The ground-state spin of Mn₁₁ as a pair of 5-rings joined through a linking site

All 11 sites are Mn²⁺ (s = 5/2). H = Σ J Sᵢ·Sⱼ over 12 bonds (model values, cm⁻¹):
J = 6 on 1–11, 6–11
J = 3 on 1–2, 1–5, 2–3, 3–4, 4–5, 6–7, 6–10, 7–8, 8–9, 9–10
Without diagonalizing, which total spin from 1/2 to 55/2 has the least energy E(S)? M is the total Sᶻ.

Bounds are rounded outwards (lower ones down, upper ones up). Differences and the percentage come from the printed bounds.

Lieb–Mattis fails on the loop 1–2–3–4–5–1, with its 5 antiferromagnetic bonds. A best collinear state turns 2, 4, 7, 9, 11 down and frustrates 1–5, 6–10, for an energy −262.5 + 2×37.5 = −187.5 and |M| = 5/2. Others tie with it at |M| = 15/2.

S(A) sums the spins on the sites A, and a ⊗ b → c gives the sizes of two spins and of their sum. In a coupled state Sᵢ acts as gᵢS(A) (projection theorem), with g = 1 at first. Joining A to B adds the energy K times the product S(A)·S(B), where K = Σ J gᵢgⱼ over the bonds between them:
  Align S(1,6) to 5: g = 1/2.
  Align S(3,5) to 5: g = 1/2.
  Align S(7,9) to 5: g = 1/2.
  S(7,9) with S₈, 5 ⊗ 5/2 → 5/2: product (8.75 − 30 − 8.75)/2 = −15, K = 2×3×(1/2) = 3, energy −45; g scales by (30 − 15)/8.75 = 12/7 and −5/7.
  S(3,5) with S₄, 5 ⊗ 5/2 → 5/2: product (8.75 − 30 − 8.75)/2 = −15, K = 2×3×(1/2) = 3, energy −45; g scales by (30 − 15)/8.75 = 12/7 and −5/7.
  S₂ with S(3,4,5), 5/2 ⊗ 5/2 → 2: product (6 − 8.75 − 8.75)/2 = −5.75, K = 3×(6/7) = 18/7, energy −207/14; g scales by 1/2 and 1/2.
  S(7,8,9) with S₁₀, 5/2 ⊗ 5/2 → 2: product (6 − 8.75 − 8.75)/2 = −5.75, K = 3×(6/7) = 18/7, energy −207/14; g scales by 1/2 and 1/2.
  S(2,3,4,5) with S(7,8,9,10), 2 ⊗ 2 → 4: product (20 − 6 − 6)/2 = 4, K = 0, energy 0; g scales by 1/2 and 1/2.
  S(1,6) with S₁₁, 5 ⊗ 5/2 → 5/2: product (8.75 − 30 − 8.75)/2 = −15, K = 2×6×(1/2) = 6, energy −90; g scales by (30 − 15)/8.75 = 12/7 and −5/7.
  S(1,6,11) with S(2,3,4,5,7,8,9,10), 5/2 ⊗ 4 → 3/2: product (3.75 − 8.75 − 20)/2 = −12.5, K = 2×3×(1/4)×(6/7) + 2×3×(3/14)×(6/7) = 117/49, energy −2925/98.
So min E ≤ −2×45 − 2×207/14 − 90 − 2925/98 = −23463/98, with S = 3/2. A matrix-product state certifies E(3/2) ≤ −266.36. Any sector with a lower bound above that is out.

Split H − 15.2M into solvable pieces, whose minima add up to a lower bound. M′ is a piece's own M:
  0.7 S₁·S₂ − 1.4M′ is least at 5/2 ⊗ 5/2 → 1: 0.7×(−7.75) − 1.4×1 = −6.825; likewise S₁·S₅, S₆·S₇ and S₆·S₁₀
  3.8 S₁·S₁₁ − 7.6M′ is least at 5/2 ⊗ 5/2 → 1: 3.8×(−7.75) − 7.6×1 = −37.05; likewise S₆·S₁₁
  3 S₂·S₃ − 9M′ is least at 5/2 ⊗ 5/2 → 2: 3×(−5.75) − 9×2 = −35.25; likewise S₄·S₅, S₇·S₈ and S₉·S₁₀
  3 S₃·S₄ − 6.2M′ is least at 5/2 ⊗ 5/2 → 2: 3×(−5.75) − 6.2×2 = −29.65; likewise S₈·S₉
  1.4 S₁·S(2,5) − 4.8M′ is least at 5/2 ⊗ 5 → 5/2: 1.4×(−15) − 4.8×(5/2) = −33; likewise S₆·S(7,10)
  0.9 S₁·S(2,5,11) is least at 5/2 ⊗ 15/2 → 5: 0.9×(−21.25) = −19.125; likewise S₆·S(7,10,11)
  1.3 S₁₁·S(1,6) is least at 5/2 ⊗ 5 → 5/2: 1.3×(−15) = −19.5
Bonds in several pieces get their full J: 1.4 + 0.9 + 0.7 = 3 on 1–2; 3.8 + 1.3 + 0.9 = 6 on 1–11 (and bonds equivalent by symmetry). The pieces' fields total 7.6 + 4.8 + 2×1.4 = 15.2 on 1, 6; 9 + 4.8 + 1.4 = 15.2 on 2, 5, 7, 10; 9 + 6.2 = 15.2 on 3, 4, 8, 9; 2×7.6 = 15.2 on 11. The sum is −4×6.825 − 2×37.05 − 4×35.25 − 2×29.65 − 2×33 − 2×19.125 − 19.5 = −425.45, so at M = S, E(S) ≥ −425.45 + 15.2S. That reaches −266.36 at S ≈ 10.47, and excludes S ≥ 21/2.

A moment bound minimizes ⟨H⟩ requiring only ⟨O†O⟩ ≥ 0 for spin polynomials O of a given degree (at degree 3, scalars and vectors on connected sites), and that S² acts as S(S+1) in the moments used. Optimality adds two facts about a sector's lowest state: ⟨[H, Sᵢ·Sⱼ×Sₖ]⟩ = 0, and ⟨[O, [H, O]]⟩ ≥ 0 for O = Σ c Sᵢ·Sⱼ. Certified bounds on E(S) (costs are for S = 3/2), with a dash where one wasn't run:
S | multiplets | degree 1 (15 moments, <0.1 s) ≥ | degree 2 (298, 0.2 s) ≥ | + optimality (298, 0.3 s) ≥ | + degree 3 (668, 0.7 s) ≥ | trial ≤
1/2 | 727,650 | −313.55 | −266.42 | −266.08 | −264.94 | −263.67
3/2 | 1,394,855 | −316.46 | −267.89 | −267.61 | −266.65 | −266.36
5/2 | 1,949,156 | −317.37 | −267.78 | −267.51 | −266.61 | −265.32
7/2 | 2,352,680 | −316.48 | −266.08 | – | – | –
9/2 | 2,586,220 | −313.81 | −262.75 | – | – | –
11/2 | 2,650,165 | −309.40 | −257.74 | – | – | –
13/2 | 2,562,406 | −303.26 | −251.00 | – | – | –
15/2 | 2,353,890 | −295.42 | −242.54 | – | – | –
17/2 | 2,062,830 | −285.90 | −232.53 | – | – | –
19/2 | 1,728,705 | −274.81 | −221.09 | – | – | –
The spins not listed are already excluded.

Degree 1 removes none; degree 2 removes S = 7/2 to 19/2; optimality removes S = 1/2; degree 3 removes none. E(3/2) is enclosed to 0.29 cm⁻¹ (0.11% of 266.36). The bounds don't decide between S = 3/2 and 5/2. The trial energy for S = 5/2 is 1.04 cm⁻¹ above that for 3/2, and E(5/2) is enclosed to 1.29.

Uncertified mean ⟨Sᶻᵢ⟩ at M = S = 3/2 in the last relaxation (trial state in brackets): −1.40 (−1.42) on {1,6}, 1.20 (1.21) on {2,5,7,10}, −0.48 (−0.49) on {3,4,8,9}, 1.43 (1.45) on {11}. Over all sites they add up to M, apart from rounding.